Building the Kantorovich potential of three atoms on 6 sites of a triangular lattice

A finite lattice model has three atoms, at most one per site. Along two unit vectors at 60°, the sites are A (2,0), B (0,1), C (1,1), D (2,1), E (0,2), F (1,2):

     A
  B C D
   E F

The soft-core pair energy 100/(1 + r⁶/8) is rounded to w = 89, 23, 11 at squared distances r² = 1, 3, 4. The mean occupations are ρ = A 0.1, B 0.8, C 0.4, D 0.2, E 0.9, F 0.6. A plan is a mixture of configurations (lists of occupied sites) with these means, and V is the least mean repulsion of any plan. No quantum state with these occupations has less.

The pair energies are
   B  C  D  E  F
A 23 89 89 11 23
B    89 11 89 23
C       89 89 89
D          23 89
E             89

Given any potential u on the sites, call a configuration's repulsion minus its sum of u its net energy. If c is the lowest of the 20 net energies, averaging gives V ≥ c + Σ u_i ρ_i. Start from the Hartree potential Σ_{j≠i} w_ij ρ_j, rounded: u = A 96, B 134, C 231, D 127, E 166, F 154. The lowest is CDE, with c = 201 − 231 − 127 − 166 = −323, so V ≥ −323 + 476.4 = 153.4.

If every lowest configuration has at most k atoms in a set S, but ρ(S) > k, raising u on S by δ gains δ(ρ(S) − k), until a fuller configuration ties. Each step scans many sets for an S with a large gain. It lists the configurations that are lowest, then one that ties with them soonest and its present net energy.
1. S = EF has ρ = 1.5 but gets 1 from CDE. AEF has 2 there, at 123 − 96 − 166 − 154 = −293, so δ = 30. Now u = (96, 134, 231, 127, 196, 184), c = −353, V ≥ 168.4.
2. S = BE has ρ = 1.7 but gets 1 from AEF, CDE. BDE has 2 there, at 123 − 134 − 127 − 196 = −334, so δ = 19. Now u = (96, 153, 231, 127, 215, 184), c = −372, V ≥ 181.7.
3. S = BEF has ρ = 2.3 but gets at most 2 from AEF, BDE, CDE. BEF has 3 there, at 201 − 153 − 215 − 184 = −351, so δ = 21. Now u = (96, 174, 231, 127, 236, 205), c = −414, V ≥ 188.
4. S = ABCE has ρ = 2.2 but gets 2 from AEF, BDE, BEF. ABE has 3 there, at 123 − 96 − 174 − 236 = −383, so δ = 31. Now u = (127, 205, 262, 127, 267, 205), c = −476, V ≥ 194.2.
5. S = CE has ρ = 1.3 but gets 1 from ABE, AEF, BDE, BEF. ACE has 2 there, at 189 − 127 − 262 − 267 = −467, so δ = 9. Now u = (127, 205, 271, 127, 276, 205), c = −485, V ≥ 196.9.
6. S = ABCDF has ρ = 2.1 but gets 2 from ABE, ACE, AEF, BCE, BDE, BEF, CEF. BCF has 3 there, at 201 − 205 − 271 − 205 = −480, so δ = 5. Now u = (132, 210, 276, 132, 276, 210), c = −495, V ≥ 197.4.

The lowest configurations can now be mixed into ρ, and such a plan attains the bound:
probability | configuration | repulsion | sum of u
0.3 | BEF | 89 + 23 + 89 = 201 | 696
0.2 | BDE | 11 + 89 + 23 = 123 | 618
0.2 | CEF | 89 + 89 + 89 = 267 | 762
0.1 | ABE | 23 + 11 + 89 = 123 | 618
0.1 | BCE | 89 + 89 + 89 = 267 | 762
0.1 | BCF | 89 + 23 + 89 = 201 | 696
Hence V = 0.3·201 + 0.2·123 + 0.2·267 + 0.1·123 + 0.1·267 + 0.1·201 = 197.4, which is 40.91 below the mean field, Σ_{i<j} w_ij ρ_i ρ_j = 238.31. Relative to that 40.91, the gap was 108% initially, 71% after step 1, 23% after step 3 and 1.2% after step 5.

An error in the potential leaves the bound valid, at this price:
change | a lowest configuration | change in c | change in Σ u_i ρ_i | loss
u_E + 5 | ABE | −5 | 4.5 | 0.5
u_E − 5 | BCF | 0 | −4.5 | 4.5
u_B + 5 | ABE | −5 | 4 | 1
u_B − 5 | ACE | 0 | −4 | 4
u_F + 5 | AEF | −5 | 3 | 2
u_F − 5 | ABE | 0 | −3 | 3
u_C + 5 | ACE | −5 | 2 | 3
u_C − 5 | ABE | 0 | −2 | 2